The transverse-field Ising model on a gyroelongated triangular cupola, at Γ = 2

With Pauli matrices on 15 sites, H = C − Γ Σ Xᵢ and C = Σ J ZᵢZⱼ over 33 bonds:
J = −1 on the path 1–2–…–12, 1–6, 1–7, 1–8, 1–13, 2–8, 2–9, 2–13, 3–9, 3–10, 3–14, 4–10, 4–11, 4–14, 5–11, 5–12, 5–15, 6–12, 6–15, 7–12, 13–14, 13–15, 14–15
Bound the lowest energy E₀.

Bounds are rounded outwards (lower ones down, upper ones up), and the values g(b) are rounded down before they are summed. Errors come from the printed bounds.

C is least, −33, in 2 configurations, such as all up. So −33 − 15×2 = −63 ≤ E₀ ≤ −33. Give each site half of its bonds' energy, of size at most ½Σ|J|. Xᵢ anticommutes with that, so E₀ ≥ −9×√(2² + 2²) − 6×√(2² + 2.5²) ≥ −44.666.

No off-diagonal element is positive, so E₀ ≥ min Hψ/ψ over configurations, for any ψ > 0 (Barta). Take ψ = r^(C/2) with r = 0.764. If flipping site i raises C by 2bᵢ, then Hψ/ψ = Σ g(bᵢ) with g(b) = −b/2 − 2×0.764ᵇ, which is at least −3.021 at b = 5, −2.682 at 4, −2.392 at 3, −2.168 at 2, −2.028 at 1, −2 at 0, −2.118 at −1, −2.427 at −2, −2.985 at −3, −3.871 at −4, −5.184 at −5. The worst configuration at 9 of the 21 values of C:
C | configurations | down spins of the worst | Hψ/ψ
−33 | 2 | {} | 6g(5) + 9g(4) ≥ −42.264
−25 | 18 | {7} | 4g(5) + 6g(4) + 2g(3) + 2g(2) + g(−4) ≥ −41.167
−23 | 12 | {1} | 3g(5) + 6g(4) + 2g(3) + 3g(2) + g(−5) ≥ −41.627
−13 | 456 | {1,3} | g(5) + 3g(4) + 2g(3) + 6g(2) + g(1) + 2g(−5) ≥ −41.255
−7 | 1848 | {3,8,13} | 2g(5) + 2g(4) + g(3) + 3g(2) + g(1) + 2g(0) + g(−1) + 2g(−4) + g(−5) ≥ −41.374
1 | 4608 | {3,8,11,13} | g(5) + g(3) + 3g(2) + 2g(1) + 3g(0) + g(−1) + 3g(−4) + g(−5) ≥ −40.888
3 | 4536 | {3,6,8,13} | g(4) + 2g(3) + 2g(2) + 4g(0) + 2g(−1) + 2g(−4) + 2g(−5) ≥ −42.148
11 | 540 | {3,6,8,11,13} | 2g(1) + 6g(0) + 2g(−1) + 3g(−4) + 2g(−5) ≥ −42.273
13 | 144 | {3,4,6,8,11,13} | 4g(0) + 4g(−1) + 3g(−2) + g(−3) + 2g(−4) + g(−5) ≥ −39.664
The other 12 values of C give at least −41.148, so Barta's bound is E₀ ≥ −42.273.

The eigenvector certifies −40.00710 ≤ E₀ ≤ −40.00709. It has mean X ≈ 0.48, and weight ≈ 0.41 on the 2 minima of C. Optimized Barta and Rayleigh bounds, with sizes counted after symmetry, and errors from that upper end relative to the 7.00709 that it gains below −33:
  log ψ ∝ C (1 parameter): −42.259 (32%) and −38.939 (15%)
  a weight per bond (7 parameters, 0.1 s): −42.083 (30%) and −38.973 (15%)
  + ZᵢZⱼ at distance 2 (16 parameters, 0.3 s): −41.003 (14%) and −39.732 (3.9%)
  + all ZᵢZⱼ (22 parameters, 0.2 s): −40.836 (12%) and −39.802 (2.9%)
  + any function of each bᵢ (31 parameters, 0.9 s): −40.230 (3.2%) and −39.951 (0.80%)
Minimizing ⟨H⟩ subject only to ⟨O†O⟩ ≥ 0 needs no enumeration. It gives −40.705 (10%; 70 moments) with O spanned by 1 and single Paulis, −40.705 (10%; 218 moments, 0.1 s) with bond ZZ too and −40.088 (1.2%; 1913 moments, 6 s) with all bond strings.

The two simple lower bounds at other fields, each retuned:
Γ | anticommutation ≥ | r | Barta ≥ | E₀ ≤
0.25 | −33.22 | 0.481 | −33.16 | −33.10
1 | −36.29 | 0.647 | −35.26 | −34.73
3 | −55.89 | 0.8317 | −53.10 | −49.46
10 | −153.63 | 0.9488 | −152.09 | −150.89